9 repelling beads joined by 14 springs

Classical beads a to i move in three dimensions. Each of the springs ab, ac, bc, bd, bi, cd, ch, de, ef, eg, eh, fg, fh, fi has the energy r²/2, and each of the 36 pairs of beads adds 1/r, r being their distance. Springs can cross. Enclose the lowest energy E₀.

Bounds are rounded outwards (lower ones down, upper ones up), the best c down, and energies in other dimensions up. Gaps come from the printed bounds.

For any w > 0, 1/r ≥ m(w) − wr²/2 with m = (3/2)w^(1/3), and equality at w = 1/r³. Giving each pair a weight w leaves Σ m(w) plus a quadratic form in the positions, with the matrix Ω = L − L(w), where L is the springs' graph Laplacian and L(w) that of the weights. So Ω ⪰ 0 proves E₀ ≥ Σ m(w).

Equal weights. The degrees are 2, 4, 4, 3, 4, 4, 2, 3, 2, and det(λ − L) = λ(λ² − 7λ + 9)(λ² − 8λ + 13)(λ⁴ − 13λ³ + 58λ² − 101λ + 53). Its lowest nonzero root, 0.9104, must cover the eigenvalue 9w of L(w), so w = 0.1011 (rounded down) and E₀ ≥ 25.15.

Paths. There are 14, 17, 4, 1 pairs at graph distances D = 1, 2, 3, 4. Try w = c/D³. By Cauchy–Schwarz a pair's r² is at most D times the sum of r² along a shortest path, so it loads each spring there by c/D², shared equally among such paths. The loads, divided by c, are
ch de: 1 + 4/4 + (3/2)/9 + (2/5)/16 = 2.1917
bi fi: 1 + 4/4 + 1/9 + (1/5)/16 = 2.1236
bd fh: 1 + (5/2)/4 + (5/6)/9 + (1/5)/16 = 1.7301
ac eg: 1 + (3/2)/4 + (7/6)/9 + (3/5)/16 = 1.5421
bc ef: 1 + 2/4 = 1.5
ab fg: 1 + (3/2)/4 + (5/6)/9 + (2/5)/16 = 1.4926
cd eh: 1 + (3/2)/4 + (2/3)/9 + (1/5)/16 = 1.4616
Loads up to 1 keep Ω ⪰ 0, so c ≈ 0.4563. The unrounded c gives m ≈ 1.1548, 0.5774, 0.3849, 0.2887 and E₀ ≥ 27.81. Testing Ω directly allows c = 0.5855, for 30.22.

Free weights. E is convex in the Gram matrix of the beads, so its minimum in 8 dimensions is easy to find, and its unrounded distances give the best w, here rounded down.
pairs | D | r | w | m
ab fg | 1 | 1.165 | 0.633 | 1.2879
ac eg | 1 | 1.176 | 0.615 | 1.2756
bc ef | 1 | 1.055 | 0.851 | 1.4215
bd fh | 1 | 1.246 | 0.517 | 1.2039
bi fi | 1 | 1.395 | 0.368 | 1.0749
cd eh | 1 | 1.115 | 0.721 | 1.3450
ch de | 1 | 1.419 | 0.349 | 1.0561
ad gh | 2 | 1.942 | 0.136 | 0.7714
ah dg | 2 | 2.534 | 0.0614 | 0.5918
ai gi | 2 | 2.456 | 0.0674 | 0.6104
be cf | 2 | 2.261 | 0.0865 | 0.6634
bf | 2 | 2.208 | 0.0928 | 0.6791
bh df | 2 | 1.951 | 0.134 | 0.7676
ce | 2 | 2.041 | 0.117 | 0.7336
ci ei | 2 | 2.048 | 0.116 | 0.7315
dh | 2 | 1.532 | 0.278 | 0.9790
di hi | 2 | 1.944 | 0.136 | 0.7714
ae cg | 3 | 3.115 | 0.033 | 0.4811
af bg | 3 | 3.178 | 0.0311 | 0.4717
ag | 4 | 4.143 | 0.014 | 0.3615
Ω has the diagonal 0.409, 1.287, 1.112, 0.668, 1.112, 1.287, 0.409, 0.668, 0.625, and exact elimination finds only the positive pivots 0.409, 0.957, 0.494, 0.256, 0.121, 0.128, 0.004, 0.002. So E₀ ≥ 31.803. Weights of 14 digits (<0.01 s) give 31.819704, and with the best of 150 descents in 3D,
31.819704 ≤ E₀ ≤ 31.819705.

Relative to the upper bound, the gap is 21% with equal weights, 13% with paths, 5.0% with the best c and under 0.0001% with free weights. The relaxed optimum spans 3 dimensions (numerically), with Σx² = 13.1, 3.01, 1.20 along its principal axes. The best energies found in 1D (37.7644) and in 2D (32.3695) obey the same bound.